Ground-state phase diagram of the Ising model on the stacked triangular lattice

The infinite stacked triangular lattice consists of the integer points (x, y, z), with metric R² = x² + xy + y² + 2z². Each site has a spin σ = ±1, and H = Σ J σᵢσⱼ + Σ Y σᵢσⱼσₖσₗ, counting each pair once, with couplings labelled by symmetry class. Y acts on every image of the rhombus (0,0,0), (1,0,0), (0,1,0), (1,1,0) (3 per site).

class | R² | example | pairs per site
1 | 1 | (0,0,0) to (1,0,0) | 3
2 | 2 | (0,0,0) to (0,0,1) | 1
3 | 3 | (0,0,0) to (1,0,1), Δz = ±1 | 6

Bound the ground-state energy per site, E₀, for all real J₁, J₂, J₃ and Y.

With spatial averages C = ⟨σᵢσⱼ⟩ and U = ⟨σᵢσⱼσₖσₗ⟩, the energy per site is E = 3J₁C₁ + J₂C₂ + 6J₃C₃ + 3YU. An inequality that holds in every state of a small cluster can be averaged over all the cluster's symmetry images. That makes it a linear constraint on these moments in any configuration, periodic or not. Below, a, b, c, … are the values on a cluster's sites, in order, and brackets give the classes of their pairs.

On the right triangle a (0,0,0), b (1,0,0), c (0,0,1) [ab in class 1; ac in 2; bc in 3], ⟨(b+c−a)²⟩ = 3 − 2C₁ − 2C₂ + 2C₃ ≥ 1, as the sum is odd, so L₁ = 1 − C₁ − C₂ + C₃ ≥ 0.
On the sites of L₁, (a−b+c)² ≥ 1 gives L₂ = 1 − C₁ + C₂ − C₃ ≥ 0.
On the triangle a (0,0,0), b (0,1,0), c (1,0,1) [ab in 1; ac, bc in 3], (a+b−c)² ≥ 1 gives L₃ = 1 + C₁ − 2C₃ ≥ 0.
On the sites of L₃, (a+b+c)² ≥ 1 gives L₄ = 1 + C₁ + 2C₃ ≥ 0.
On (0,0,0), (1,0,0), (0,1,0) [all pairs in class 1], (a+b+c)² ≥ 1 gives L₅ = 1 + 3C₁ ≥ 0.
On the rhombus a (0,0,0), b (1,0,0), c (0,1,0), d (1,1,0), add these lines, whose means follow the arrows:
  −(ab + ac + bd + cd) → −4C₁
  2abcd → 2U
Over 2⁴ states the least sum is −2, so L₆ = 1 − 2C₁ + U ≥ 0.
On the sites of L₆, add:
  ab + ac + bd + cd → 4C₁
  2abcd → 2U
Over 2⁴ states the least sum is −2, so L₇ = 1 + 2C₁ + U ≥ 0.
On a (0,0,0), b (1,0,0), c (0,1,0), d (0,0,1), e (1,0,1) [ab, ac, bc, de in 1; ad, be in 2; ae, bd, cd, ce in 3], ⟨(a+b+c−d−e)²⟩ = 5 + 8C₁ − 4C₂ − 8C₃ ≥ 1, so L₈ = 1 + 2C₁ − C₂ − 2C₃ ≥ 0.
On the sites of L₈, ⟨(a+b+c+d+e)²⟩ = 5 + 8C₁ + 4C₂ + 8C₃ ≥ 1, so L₉ = 1 + 2C₁ + C₂ + 2C₃ ≥ 0.
On a (0,0,0), b (1,0,0), c (0,1,0), d (1,1,0), e (1,0,1), add:
  ac + cd − (ab + bd) − 2bc → −2C₁
  −2be → −2C₂
  2(ae + ce + de) → 6C₃
  2abcd → 2U
Over 2⁵ states the least sum is −4, so L₁₀ = 2 − C₁ − C₂ + 3C₃ + U ≥ 0.
On the sites of L₁₀, add:
  ac + cd − (ab + bd) − 2bc → −2C₁
  2be → 2C₂
  −2(ae + ce + de) → −6C₃
  2abcd → 2U
Over 2⁵ states the least sum is −4, so L₁₁ = 2 − C₁ + C₂ − 3C₃ + U ≥ 0.
On a (0,0,0), b (1,0,0), c (0,1,0), d (1,1,0), e (1,0,1), f (0,1,1), add:
  2ef + ab + ac + bd + cd − 2bc → 4C₁
  −2(ae + af + bf + ce + de + df) → −12C₃
  2abcd → 2U
Over 2⁶ states the least sum is −6, so L₁₂ = 3 + 2C₁ − 6C₃ + U ≥ 0.
On the sites of L₁₂, add:
  2ef + ab + ac + bd + cd − 2bc → 4C₁
  2(ae + af + bf + ce + de + df) → 12C₃
  2abcd → 2U
Over 2⁶ states the least sum is −6, so L₁₃ = 3 + 2C₁ + 6C₃ + U ≥ 0.
On the sites of L₁₂, add:
  4ef + ab + ac + bd + cd → 8C₁
  −2(be + cf) → −4C₂
  −2(ae + af + bf + ce + de + df) → −12C₃
  2abcd → 2U
Over 2⁶ states the least sum is −6, so L₁₄ = 3 + 4C₁ − 2C₂ − 6C₃ + U ≥ 0.
On the sites of L₁₂, add:
  4ef + ab + ac + bd + cd → 8C₁
  2(be + cf) → 4C₂
  2(ae + af + bf + ce + de + df) → 12C₃
  2abcd → 2U
Over 2⁶ states the least sum is −6, so L₁₅ = 3 + 4C₁ + 2C₂ + 6C₃ + U ≥ 0.
On a (1,−1,0), b (2,−1,0), c (0,0,0), d (1,0,0), e (2,0,0), f (0,1,0), g (1,1,0), k (0,0,1), l (1,0,1), m (2,0,1), o (0,1,1), p (1,1,1), add:
  3(ad + bd + lo + lp) + 2(ab + kl + lm) + ac + be + cd + de + ko + mp → 24C₁
  −(ck + em + fo + gp) − 4dl → −8C₂
  −(ak + bm + co + dk + dm + do + dp + ep + fk + fp + gm + go) − 2(al + bl + cl + el + fl + gl) → −24C₃
  −(abcd + abde + acdf + bdeg + klop + lmop) → −6U
Over 2¹² states the least sum is −14, so L₁₆ = 7 + 12C₁ − 4C₂ − 12C₃ − 3U ≥ 0.
On the sites of L₁₆, add:
  3(ad + bd + lo + lp) + 2(ab + kl + lm) + ac + be + cd + de + ko + mp → 24C₁
  4dl + ck + em + fo + gp → 8C₂
  2(al + bl + cl + el + fl + gl) + ak + bm + co + dk + dm + do + dp + ep + fk + fp + gm + go → 24C₃
  −(abcd + abde + acdf + bdeg + klop + lmop) → −6U
Over 2¹² states the least sum is −14, so L₁₇ = 7 + 12C₁ + 4C₂ + 12C₃ − 3U ≥ 0.

These, with the obvious 1 − U ≥ 0, enclose a polytope with 14 vertices. As E is linear, its least value at a vertex bounds E₀ from below.

vertex | k with Lₖ = 0 | C₁ | C₂ | C₃ | U | E
I | 1, 2, 3, 6, 8, 11, 12, 14, 16 | 1 | 1 | 1 | 1 | 3J₁ + J₂ + 6J₃ + 3Y
II | 1, 2, 4, 6, 9, 10, 13, 15, 17 | 1 | −1 | −1 | 1 | 3J₁ − J₂ − 6J₃ + 3Y
III | 1, 4, 5, 8, 16, 17 | −1/3 | 1 | −1/3 | 1 | J₂ + 3Y − J₁ − 2J₃
IV | 2, 3, 5, 9, 16, 17 | −1/3 | −1 | 1/3 | 1 | 2J₃ + 3Y − J₁ − J₂
V | 1, 4, 5, 7, 8, 10, 13 | −1/3 | 1 | −1/3 | −1/3 | J₂ − J₁ − 2J₃ − Y
VI | 3, 5, 7, 8, 12, 14 | −1/3 | −1/3 | 1/3 | −1/3 | (6J₃ − 3J₁ − J₂ − 3Y)/3
VII | 1, 6, 7, 8, 10, 14 | 0 | 1 | 0 | −1 | J₂ − 3Y
VIII | 6, 7, 11, 12, 14 | 0 | 0 | 1/3 | −1 | 2J₃ − 3Y
IX | 4, 5, 9, 17 | −1/3 | 1/3 | −1/3 | 1/9 | (J₂ + Y − 3J₁ − 6J₃)/3
X | 4, 5, 7, 9, 13, 15 | −1/3 | 1/3 | −1/3 | −1/3 | (J₂ − 3J₁ − 6J₃ − 3Y)/3
XI | 2, 3, 5, 7, 9, 11, 12 | −1/3 | −1 | 1/3 | −1/3 | 2J₃ − J₁ − J₂ − Y
XII | 6, 7, 10, 13, 15 | 0 | 0 | −1/3 | −1 | −2J₃ − 3Y
XIII | 2, 6, 7, 9, 11, 15 | 0 | −1 | 0 | −1 | −J₂ − 3Y
XIV | 3, 5, 8, 16 | −1/3 | −1/3 | 1/3 | 1/9 | (6J₃ + Y − 3J₁ − J₂)/3

Periodic structures realize these:
I: σ = +1 everywhere.
II: σ = −1 only where z ≡ 0 mod 2 (2-site cell).
III: σ = −1 only where y ≡ 0 mod 2 (2-site cell).
IV: σ = −1 only where y + z ≡ 0 mod 2 (2-site cell).
V: σ = +1 only where x − y ≡ 0 mod 3 (3-site cell).
VI: σ = +1 only where x − y − z ≡ 0 mod 3 (3-site cell).
VII: σ = −1 only at (0,0,0), with periods (0,0,1), (2,0,0), (0,2,0) (4-site cell).
VIII: σ = +1 only at (0,0,0), with periods (1,0,1), (1,0,−1), (0,2,0) (4-site cell).
IX: σ = −1 only where x − y + 3z ≡ 0, 1, 4 mod 6 (6-site cell).
X: σ = −1 only where 2x − 2y + 3z ≡ 0, 1, 4 mod 6 (6-site cell).
XI: σ = −1 only where 2x − 2y + 3z ≡ 0, 1, 2 mod 6 (6-site cell).
XII: σ = −1 only at (0,0,0), (1,0,0), (1,1,0), (1,1,1), with periods (2,0,0), (0,2,0), (0,0,2) (8-site cell).
XIII: σ = −1 only at (0,0,0), (1,0,0), (1,1,0), (0,1,1), with periods (2,0,0), (0,2,0), (0,0,2) (8-site cell).
XIV: σ = −1 only at (0,0,0), (2,0,0), (0,1,0), (0,0,1), (1,0,1), (0,2,1), with periods (1,1,0), (0,0,2), (3,−3,0) (12-site cell).

As all 14 are realized, the bound is always exact. A realized vertex is a ground state wherever no adjacent vertex (in brackets) is lower, for example:
XII: 3J₁ + 6Y ≥ J₂ + 4J₃ (II), J₂ + 2Y ≥ J₁ (V), J₂ + 2J₃ ≥ 0 (VII), J₂ + 6Y ≥ 3J₁ (X), 2J₃ ≥ J₂ (XIII).
XIII: 3J₁ + 2J₂ + 6J₃ + 6Y ≥ 0 (I), J₁ + 2Y ≥ 2J₃ (II), J₂ + 2J₃ ≥ 0 (VIII), 4J₂ + 6Y ≥ 3J₁ + 6J₃ (X), 2J₃ + 2Y ≥ J₁ (XI), J₂ ≥ 2J₃ (XII).
XIV: 3J₁ + J₂ + 3J₃ + 2Y ≥ 0 (I), J₂ + 2Y ≥ 3J₃ (III), 4Y ≥ J₂ (IV), Y ≤ 0 (VI).

The last table starts from the box in which each moment has its own range, and admits the Lₖ by cluster size. It counts the region's vertices and those that a structure realizes. The searches whose results were kept took 3 s.

inequalities | vertices | realized | relative volume
none | 16 | 2 | 9.50
up to 3 sites | 12 | 4 | 2.11
up to 4 sites | 16 | 8 | 1.44
up to 5 sites | 16 | 10 | 1.04
up to 6 sites | 14 | 12 | 1.03
up to 12 sites | 14 | 14 | 1.00